A rank-one comparison for the transverse-field Ising model on a graph of six sites and eight bonds

Each site has a spin ½ with Pauli matrices X, Y, Z, and a string is a product of these. Enclose the lowest eigenvalue E₀ of
  (a) H = 2Z₁Z₂ + 2Z₁Z₃ + 2Z₂Z₃ − Z₂Z₄ + 2Z₃Z₄ − Z₃Z₅ − Z₄Z₆ − Z₅Z₆ − 3X₁ − 4X₂ − 3X₃ − 3X₄ − 3X₅ − 4X₆
  (b) H = 2Z₁Z₂ + 2Z₁Z₃ + Z₂Z₃ + Z₂Z₄ + Z₃Z₄ + Z₃Z₅ + 2Z₄Z₆ + 2Z₅Z₆ − 6X₁ − 5X₂ − 5X₃ − 6X₄ − 6X₅ − 6X₆
  (c) H = 2Z₁Z₂ + 2Z₁Z₃ + 2Z₂Z₃ + Z₂Z₄ + Z₃Z₄ + Z₃Z₅ + Z₄Z₆ + Z₅Z₆ − 6X₁ − 5X₂ − 6X₃ − 5X₄ − 5X₅ − 5X₆

Bounds, including intermediate ones, are rounded outwards (lower ones down, upper ones up). Percentages come from the rounded numbers as printed.

(a) Write H = T + V, with T the field. Flipping all spins changes neither. In the Z basis and in binary order from all up, with the first spin kept up, V = 4, 8, 8, 8, 4, 4, 8, 4, −6, −2, −6, −6, 2, 2, 2, −2, −2, 2, 2, 2, −6, −6, −2, −6, −4, 0, −4, −4, 0, 0, 0, −4. Adding the two minima gives E₀ ≥ −20 − 6 = −26.

By Perron–Frobenius the ground state is even under that flip, and an even excitation of T's ground state φ reverses at least two X's. In the even sector, T's lowest level is −20 and its next is Δ = 2(3 + 3) = 12 higher, so there T ≥ −8 − 12|φ⟩⟨φ|. With D = V + 13.51, this gives H + 21.51 ≥ D − Δ|φ⟩⟨φ|. As D is positive, the right side is nonnegative just when ⟨φ|D⁻¹|φ⟩ ≤ 1/Δ, and φ weights all configurations equally. Counting equal values of V together, 32⟨φ|D⁻¹|φ⟩ is
  6/7.51 + 4/9.51 + 4/11.51 + 4/13.51 + 6/15.51 + 4/17.51 + 4/21.51 ≤ 2.6644 ≤ 32/12,
which proves E₀ ≥ −21.51.

For an upper bound, start from the state with X₁ = X₂ = X₃ = X₄ = X₅ = X₆ = 1. With c = cos θ and s = sin θ, U = exp(iθG/2) has U†PU = cP + i·sPG if P anticommutes with G. Apply U in turn for
  G = Y₃Z₄, c₁ = 24/25, s₁ = −7/25
  G = Y₂Z₃, c₂ = 24/25, s₂ = −7/25
  G = Z₁Y₃, c₃ = 24/25, s₃ = −7/25
Only products of the fixed strings have nonzero means in the starting state, so ⟨Z₁Z₂⟩ = ⟨Z₃Z₅⟩ = ⟨Z₄Z₆⟩ = ⟨Z₅Z₆⟩ = 0, ⟨Z₁Z₃⟩ = c₁c₂s₃ = −4032/15625, ⟨Z₂Z₃⟩ = s₂c₃ = −168/625, ⟨Z₂Z₄⟩ = s₁s₂ = 49/625, ⟨Z₃Z₄⟩ = s₁c₃ = −168/625, ⟨X₁⟩ = c₃ = 24/25, ⟨X₂⟩ = c₂ = 24/25, ⟨X₃⟩ = c₁c₂c₃ = 13824/15625, ⟨X₄⟩ = c₁ = 24/25, ⟨X₅⟩ = ⟨X₆⟩ = 1. This gives ⟨H⟩ = 2·(−4032/15625) + 2·(−168/625) − 49/625 + 2·(−168/625) − 3·(24/25) − 4·(24/25) − 3·(13824/15625) − 3·(24/25) − 3 − 4 ≤ −20.9239.

Hence −21.51 ≤ E₀ ≤ −20.9239, a gap of 63% of the trial energy's depth below the lowest level of the field alone (at −20). Numerically (uncertified) E₀ ≈ −21.3820, so the upper bound has 78% of the slack.

(b) Now V = 12, 4, 6, 6, 4, 4, −2, 6, 2, −6, 0, 0, −2, −2, −4, 4, 4, −4, −2, −2, 0, 0, −6, 2, −2, −10, −4, −4, −2, −2, −4, 4. Adding the two minima gives E₀ ≥ −34 − 10 = −44.

In the even sector, T's lowest level is −34 and its next is Δ = 2(5 + 5) = 20 higher, so there T ≥ −14 − 20|φ⟩⟨φ|. With D = V + 20.98, this gives H + 34.98 ≥ D − Δ|φ⟩⟨φ|. Then 32⟨φ|D⁻¹|φ⟩ is
  1/10.98 + 2/14.98 + 5/16.98 + 8/18.98 + 4/20.98 + 2/22.98 + 6/24.98 + 3/26.98 + 1/32.98 ≤ 1.6000 ≤ 32/20,
which proves E₀ ≥ −34.98.

For an upper bound, take these blocks side by side (unnormalized, with Z = 1 on ↑):
  3|↑↑↑⟩ + 4|↑↑↓⟩ + 4|↑↓↑⟩ + 4|↑↓↓⟩ + 4|↓↑↑⟩ + 4|↓↑↓⟩ + 4|↓↓↑⟩ + 3|↓↓↓⟩ on sites 1, 2 and 3, with ⟨X₁⟩ = ⟨X₂⟩ = ⟨X₃⟩ = 56/57, ⟨Z₂⟩ = ⟨Z₃⟩ = 0, ⟨Z₁Z₂⟩ = ⟨Z₁Z₃⟩ = ⟨Z₂Z₃⟩ = −7/57
  4|↑↑↑⟩ + 6|↑↑↓⟩ + 5|↑↓↑⟩ + 5|↑↓↓⟩ + 5|↓↑↑⟩ + 5|↓↑↓⟩ + 6|↓↓↑⟩ + 4|↓↓↓⟩ on sites 4, 5 and 6, with ⟨X₄⟩ = ⟨X₅⟩ = 50/51, ⟨Z₄⟩ = ⟨Z₅⟩ = 0, ⟨X₆⟩ = 49/51, ⟨Z₄Z₆⟩ = ⟨Z₅Z₆⟩ = −10/51
A term's mean is the product of its parts' means in the blocks. This gives ⟨H⟩ = 2·(−7/57) + 2·(−7/57) − 7/57 + 2·(−10/51) + 2·(−10/51) − 6·(56/57) − 5·(56/57) − 5·(56/57) − 6·(50/51) − 6·(50/51) − 6·(49/51) = −589/17 ≤ −34.6470.

Hence −34.98 ≤ E₀ ≤ −34.6470, a gap of 51% of the trial energy's depth below the lowest level of the field alone (at −34). Numerically E₀ ≈ −34.8375, so the upper bound has 57% of the slack.

(c) Now V = 11, 7, 7, 7, 5, 5, 1, 5, −1, −5, −1, −1, −3, −3, −3, 1, 1, −3, −3, −3, −1, −1, −5, −1, −3, −7, −3, −3, −1, −1, −1, 3. Adding the two minima gives E₀ ≥ −32 − 7 = −39.

In the even sector, T's lowest level is −32 and its next is Δ = 2(5 + 5) = 20 higher, so there T ≥ −12 − 20|φ⟩⟨φ|. With D = V + 20.74, this gives H + 32.74 ≥ D − Δ|φ⟩⟨φ|. Then 32⟨φ|D⁻¹|φ⟩ is
  1/13.74 + 2/15.74 + 9/17.74 + 9/19.74 + 3/21.74 + 1/23.74 + 3/25.74 + 3/27.74 + 1/31.74 ≤ 1.5995 ≤ 32/20,
which proves E₀ ≥ −32.74.

For an upper bound, take these blocks side by side:
  3|↑↑↑⟩ + 4|↑↑↓⟩ + 4|↑↓↑⟩ + 4|↑↓↓⟩ + 4|↓↑↑⟩ + 4|↓↑↓⟩ + 4|↓↓↑⟩ + 3|↓↓↓⟩ on sites 1, 2 and 3, with ⟨X₁⟩ = ⟨X₂⟩ = ⟨X₃⟩ = 56/57, ⟨Z₂⟩ = ⟨Z₃⟩ = 0, ⟨Z₁Z₂⟩ = ⟨Z₁Z₃⟩ = ⟨Z₂Z₃⟩ = −7/57
  |↑↑↑⟩ + |↑↑↓⟩ + |↑↓↑⟩ + |↑↓↓⟩ + |↓↑↑⟩ + |↓↑↓⟩ + |↓↓↑⟩ + |↓↓↓⟩ on sites 4, 5 and 6, with ⟨X₄⟩ = ⟨X₅⟩ = ⟨X₆⟩ = 1, ⟨Z₄⟩ = ⟨Z₅⟩ = ⟨Z₄Z₆⟩ = ⟨Z₅Z₆⟩ = 0
This gives ⟨H⟩ = 2·(−7/57) + 2·(−7/57) + 2·(−7/57) − 6·(56/57) − 5·(56/57) − 6·(56/57) − 5 − 5 − 5 = −1849/57 ≤ −32.4385.

Hence −32.74 ≤ E₀ ≤ −32.4385, a gap of 69% of the trial energy's depth below the lowest level of the field alone (at −32). Numerically E₀ ≈ −32.6698, so the upper bound has 77% of the slack.